When does the finite-range well r²(1 − r³) first bind in two dimensions, |m| = 1? Pointwise and averaged bounds

Take H = −∇² − g v(r) (ħ = 1, mass ½) in the continuum in two dimensions, with v(r) = r²(1 − r³) for r < 1 and v = 0 beyond. Bound states with |m| = 1 appear at g = g₁, g₂, …. Write the radial function at zero energy as r f, and bound g₁ by iterating from f₀ = 1 − 2r/3. Compare the start 1 − r²/2, and the case of |m| = 2.

Bounds are rounded outwards (lower ones down, upper ones up), and Temple's parameter ρ is rounded down. Errors and gaps come from the printed numbers.

Let h = Gf be the bounded solution of −h″ − 3h′/r = v f on r ≤ 1 with h′(1) = −2h(1), which joins on to the radial function 1/r outside. G has a positive kernel and eigenvalues 1/gⱼ, so g₁ lies between the extremes of f/Gf for any positive f (Collatz–Wielandt). Put fₙ₊₁ = Gfₙ.

v f₀ = r² − 2r³/3 − r⁵ + 2r⁶/3
f₁ = 1/35 − r⁴/24 + 2r⁵/105 + r⁷/63 − r⁸/120
f₀/f₁ has an interior minimum just above 23.58 at r ≈ 0.73, and has its maximum 1/(1/35) = 35 at r = 0.
v f₁ = r²/35 − r⁵/35 − r⁶/24 + 2r⁷/105 + 29r⁹/504 − 23r¹⁰/840 − r¹²/63 + r¹³/120
f₂ = 54491/46569600 − r⁴/840 + r⁷/2205 + r⁸/1920 − 2r⁹/10395 − 29r¹¹/72072 + 23r¹²/141120 + r¹⁴/14112 − r¹⁵/30600
f₁/f₂ has an interior minimum just above 24.062 at r ≈ 0.79, and has its maximum (1/35)/(54491/46569600) = 1330560/54491 ≈ 24.418 at r = 0.

G is symmetric, so aᵢ₊ⱼ = ∫₀¹ r³ v fᵢ fⱼ dr depends only on i + j, and each aₖ/aₖ₊₁ is a Rayleigh quotient above g₁.
a₀ = 1/6 − 4/21 + 1/18 − 1/9 + 2/15 − 4/99 = 47/3465 ≈ 0.01356421
a₁ ≈ 0.0005622169, a₀/a₁ = 52350480/2169851 ≈ 24.12630
a₂ ≈ 0.00002332497, a₁/a₂ ≈ 24.10365
a₃ ≈ 9.677611×10⁻⁷, a₂/a₃ ≈ 24.10199
a₄ ≈ 4.015302×10⁻⁸, a₃/a₄ ≈ 24.10183

Temple's inequality needs a number ρ ≤ g₂. Here Tr G = ∫₀¹ r v dr/2 = 3/56 ≈ 0.053571, so g₁ ≤ a₁/a₂ ≤ 24.11 gives g₂ ≥ 1/(3/56 − 1/24.11) ≥ 82.6. With ρ = 82.6, g₁ ≥ (ρaₖ₊₁ − aₖ)/(ρaₖ₊₂ − aₖ₊₁) if the numerator is positive, and k = 0 gives about 0.03287490/0.001364425. The row for fₙ gives the extremes of fₙ₋₁/fₙ, and then Temple's lower and Rayleigh's upper bound from the unrounded moments up to a₂ₙ, each pair with its relative gap.

iterate | least ratio | greatest | gap/g₁ | Temple | Rayleigh | gap/g₁
f₁ | 23.58 | 35.0 | 47% | 24.0943 | 24.1037 | 0.039%
f₂ | 24.062 | 24.42 | 1.5% | 24.101761 | 24.101828 | 0.00028%

A validated node count gives 24.10180647 < g₁ < 24.10180648, and g₂ ≈ 180.2. Measured from the middle of that interval, the last step divided the least ratio's error by 13 and Rayleigh's by 88. Knowing g₂ ≥ 180 would raise Temple's bound at f₂ to 24.1018026, and cut its error from 0.00019% to 0.000016%.

Starting instead from f₀ = 1 − r²/2:
v f₀ = r² − r⁴/2 − r⁵ + r⁷/2
f₁ = 5/126 − r⁴/24 + r⁶/96 + r⁷/63 − r⁹/198
f₀/f₁ has an interior minimum just above 23.31 at r ≈ 0.58, and has its maximum (1/2)/(61/3168) = 1584/61 ≈ 25.967 at r = 1.
v f₁ = 5r²/126 − 5r⁵/126 − r⁶/24 + r⁸/96 + 29r⁹/504 − 49r¹¹/3168 − r¹²/63 + r¹⁴/198
f₂ = 5563/3363360 − 5r⁴/3024 + 5r⁷/7938 + r⁸/1920 − r¹⁰/11520 − 29r¹¹/72072 + 49r¹³/617760 + r¹⁴/14112 − r¹⁶/57024
f₁/f₂ has an interior minimum just above 23.98 at r ≈ 0.42, and has its maximum (61/3168)/(11783/14826240) = 285480/11783 ≈ 24.228 at r = 1.
a₀ = 1/6 − 1/8 − 1/9 + 1/40 + 1/11 − 1/52 = 701/25740 ≈ 0.02723388
a₁ = 248933/220540320 ≈ 0.001128741, a₀/a₁ = 6006168/248933 ≈ 24.12765
a₂ ≈ 0.00004682724, a₁/a₂ ≈ 24.10438
So a₁/a₂ gives g₁ ≤ 24.1044, an error of 0.011% instead of 0.0079%, and f₁/f₂ lies between 23.98 and 24.23, a gap of 1.0% instead of 1.5%.

For |m| = 2, the radial function is r²f, −h″ − 5h′/r = v f with h′(1) = −4h(1), and aᵢ₊ⱼ = ∫₀¹ r⁵ v fᵢ fⱼ dr. From f₀ = 1 − 4r/5:
v f₀ = r² − 4r³/5 − r⁵ + 4r⁶/5
f₁ = 33/2800 − r⁴/32 + 4r⁵/225 + r⁷/77 − r⁸/120
f₀/f₁ has an interior minimum just above 55.5 at r ≈ 0.64, and has its maximum 1/(33/2800) = 2800/33 ≈ 84.848 at r = 0. Then f₂ is found in the same way, but not written out.
a₀ = 1/8 − 8/45 + 8/125 − 1/11 + 2/15 − 16/325 = 5683/1287000 ≈ 0.004415695
a₁ = 79489/1058148000 ≈ 0.00007512087, a₀/a₁ = 51397052/874379 ≈ 58.78121
a₂ ≈ 1.2816059×10⁻⁶, a₁/a₂ ≈ 58.61464
a₃ ≈ 2.1874081×10⁻⁸, a₂/a₃ ≈ 58.59016
a₄ ≈ 3.7336866×10⁻¹⁰, a₃/a₄ ≈ 58.58574
Tr G = 3/112 ≈ 0.026786 and g₁ ≤ a₁/a₂ ≤ 58.62 allow ρ = 102. Temple's quotient at f₂ is about (9.495503×10⁻⁷)/(1.620952×10⁻⁸), so the moments give 58.5797 ≤ g₁ ≤ 58.5858, while f₁/f₂ lies between 57.93 and 59.52. These gaps are 0.010% and 2.7% of the node count's g₁ ≈ 58.58.